Traces of powers of H for seven Pauli strings on four qubits

Each site has a spin ½ with Pauli matrices X, Y, Z, and a string is a product of these. From symmetries and four moments of the spectrum, bound the lowest eigenvalue E₀ of
  (a) H = 2X₁X₂ + X₁Z₃ + 3Z₁Y₃ + 3Z₁X₄ − 3X₁Z₂Z₄ + 3X₁Z₃X₄ + 4Z₁Y₃Y₄
  (b) H = −X₁X₂ + X₁Z₃ + Z₁Y₃ − Z₁X₄ − X₁Z₂Z₄ + X₁Z₃X₄ − Z₁Y₃Y₄

Bounds are rounded outwards (lower ones down, upper ones up). Percentages come from the rounded numbers as printed.

(a) Let τ be the trace divided by 16, which picks out the constant term. Then τ(H) = 0 and τ(H²) = 4 + 1 + 9 + 9 + 9 + 9 + 16 = 57. The commuting pairs give
  2(2X₁X₂)(X₁Z₃) = 4X₂Z₃
  2(2X₁X₂)(3X₁Z₃X₄) = 12X₂Z₃X₄
  2(X₁Z₃)(3Z₁Y₃) = −6Y₁X₃
  2(X₁Z₃)(−3X₁Z₂Z₄) = −6Z₂Z₃Z₄
  2(X₁Z₃)(3X₁Z₃X₄) = 6X₄
  2(X₁Z₃)(4Z₁Y₃Y₄) = −8Y₁X₃Y₄
  2(3Z₁Y₃)(3Z₁X₄) = 18Y₃X₄
  2(3Z₁Y₃)(3X₁Z₃X₄) = −18Y₁X₃X₄
  2(3Z₁Y₃)(4Z₁Y₃Y₄) = 24Y₄
  2(3Z₁X₄)(−3X₁Z₂Z₄) = −18Y₁Z₂Y₄
  2(−3X₁Z₂Z₄)(4Z₁Y₃Y₄) = 24Y₁Z₂Y₃X₄
so H² = 57 + 4X₂Z₃ + 12X₂Z₃X₄ − 6Y₁X₃ − 6Z₂Z₃Z₄ + 6X₄ − 8Y₁X₃Y₄ + 18Y₃X₄ − 18Y₁X₃X₄ + 24Y₄ − 18Y₁Z₂Y₄ + 24Y₁Z₂Y₃X₄. Pairing equal strings, τ(H³) = 0 and τ(H⁴) = 57² + 4² + 12² + 6² + 6² + 6² + 8² + 18² + 18² + 24² + 18² + 24² = 5705.

By Samuelson's inequality, a value taken by a fraction w of a list is within √(variance·(1/w − 1)) of its mean. With w = 1/16, E₀ ≥ −√(57·15) = −3√95 ≥ −29.2404.

The string Y₁ anticommutes with every term, so −E₀ is a level of equal multiplicity, and E₀² fills at least 1/8 of the spectrum of H². For H², the variance is τ(H⁴) − τ(H²)². Here the mean is 57 and the variance is 5705 − 3249 = 2456. So E₀² ≤ 57 + √(2456·7) = 57 + 2√4298, and E₀ ≥ −13.7157.

The best mixed state proportional to (H − b)² has as its energy the lower root of τ(H²)x² − τ(H³)x − τ(H²)². From 57x² − 3249 = 0, E₀ ≤ −√57 ≤ −7.5498. To do better, start from the uniform mixture with X₁Z₃ = Z₁Y₃Y₄ = −1, X₁Z₂Z₄ = 1. With c = cos θ and s = sin θ, U = exp(iθG/2) has U†PU = cP + i·sPG if P anticommutes with G. Apply U in turn for
  G = Y₁Z₂Y₃Z₄, c₁ = 21/29, s₁ = −20/29
  G = Y₃Z₄, c₂ = 15/17, s₂ = 8/17
  G = Y₁X₃Z₄, c₃ = 12/13, s₃ = −5/13
  G = Y₁X₂Y₃Y₄, c₄ = 40/41, s₄ = −9/41
Only products of the fixed strings have nonzero means in the starting state, so ⟨X₁X₂⟩ = c₂c₃s₄ = −1620/9061, ⟨X₁Z₃⟩ = −c₂ = −15/17, ⟨Z₁Y₃⟩ = s₁c₄ = −800/1189, ⟨Z₁X₄⟩ = −s₂ = −8/17, ⟨X₁Z₂Z₄⟩ = c₁c₃c₄ = 10080/15457, ⟨X₁Z₃X₄⟩ = c₂s₃c₄ = −3000/9061, ⟨Z₁Y₃Y₄⟩ = −c₂c₃c₄ = −7200/9061. This gives ⟨H⟩ = 2·(−1620/9061) − 15/17 + 3·(−800/1189) + 3·(−8/17) − 3·(10080/15457) + 3·(−3000/9061) + 4·(−7200/9061) ≤ −10.7983.

Hence −13.7157 ≤ E₀ ≤ −10.7983, a gap of 27% of the trial energy's depth below the spectrum's mean (at 0). Numerically (uncertified) E₀ ≈ −11.3749, so the lower bound has 80% of the slack.

(b) Here τ(H²) = 1 + 1 + 1 + 1 + 1 + 1 + 1 = 7. The commuting pairs give
  2(−X₁X₂)(X₁Z₃) = −2X₂Z₃
  2(−X₁X₂)(X₁Z₃X₄) = −2X₂Z₃X₄
  2(X₁Z₃)(Z₁Y₃) = −2Y₁X₃
  2(X₁Z₃)(−X₁Z₂Z₄) = −2Z₂Z₃Z₄
  2(X₁Z₃)(X₁Z₃X₄) = 2X₄
  2(X₁Z₃)(−Z₁Y₃Y₄) = 2Y₁X₃Y₄
  2(Z₁Y₃)(−Z₁X₄) = −2Y₃X₄
  2(Z₁Y₃)(X₁Z₃X₄) = −2Y₁X₃X₄
  2(Z₁Y₃)(−Z₁Y₃Y₄) = −2Y₄
  2(−Z₁X₄)(−X₁Z₂Z₄) = 2Y₁Z₂Y₄
  2(−X₁Z₂Z₄)(−Z₁Y₃Y₄) = −2Y₁Z₂Y₃X₄
so H² = 7 − 2X₂Z₃ − 2X₂Z₃X₄ − 2Y₁X₃ − 2Z₂Z₃Z₄ + 2X₄ + 2Y₁X₃Y₄ − 2Y₃X₄ − 2Y₁X₃X₄ − 2Y₄ + 2Y₁Z₂Y₄ − 2Y₁Z₂Y₃X₄. Pairing equal strings, τ(H³) = 0 and τ(H⁴) = 7² + 2² + 2² + 2² + 2² + 2² + 2² + 2² + 2² + 2² + 2² + 2² = 93.

With w = 1/16, E₀ ≥ −√(7·15) = −√105 ≥ −10.2470.

The string Y₁ anticommutes with every term, so E₀² fills at least 1/8 of the spectrum of H². Here the mean is 7 and the variance is 93 − 49 = 44. So E₀² ≤ 7 + √(44·7) = 7 + 2√77, and E₀ ≥ −4.9548.

From 7x² − 49 = 0, E₀ ≤ −√7 ≤ −2.6457. To do better, start from the uniform mixture with X₁Z₃ = −1, X₁Z₂Z₄ = Z₁Y₃Y₄ = 1. Apply U in turn for
  G = Y₁Z₂Y₃Z₄, c₁ = 21/29, s₁ = −20/29
  G = Y₁X₃Z₄, c₂ = 15/17, s₂ = 8/17
  G = Y₁Z₃X₄, c₃ = 12/13, s₃ = −5/13
  G = Y₁X₂Y₃Y₄, c₄ = 24/25, s₄ = −7/25
Then ⟨X₁X₂⟩ = −c₂c₃s₄ = 252/1105, ⟨X₁Z₃⟩ = −c₃ = −12/13, ⟨Z₁Y₃⟩ = s₁c₄ = −96/145, ⟨Z₁X₄⟩ = −s₃ = 5/13, ⟨X₁Z₂Z₄⟩ = c₁c₂c₄ = 1512/2465, ⟨X₁Z₃X₄⟩ = −s₂c₃c₄ = −2304/5525, ⟨Z₁Y₃Y₄⟩ = c₂c₃c₄ = 864/1105. This gives ⟨H⟩ = −252/1105 − 12/13 − 96/145 − 5/13 − 1512/2465 − 2304/5525 − 864/1105 ≤ −4.0101.

Hence −4.9548 ≤ E₀ ≤ −4.0101, a gap of 24% of the trial energy's depth below the spectrum's mean (at 0). Numerically E₀ ≈ −4.3248, so the lower bound has 67% of the slack.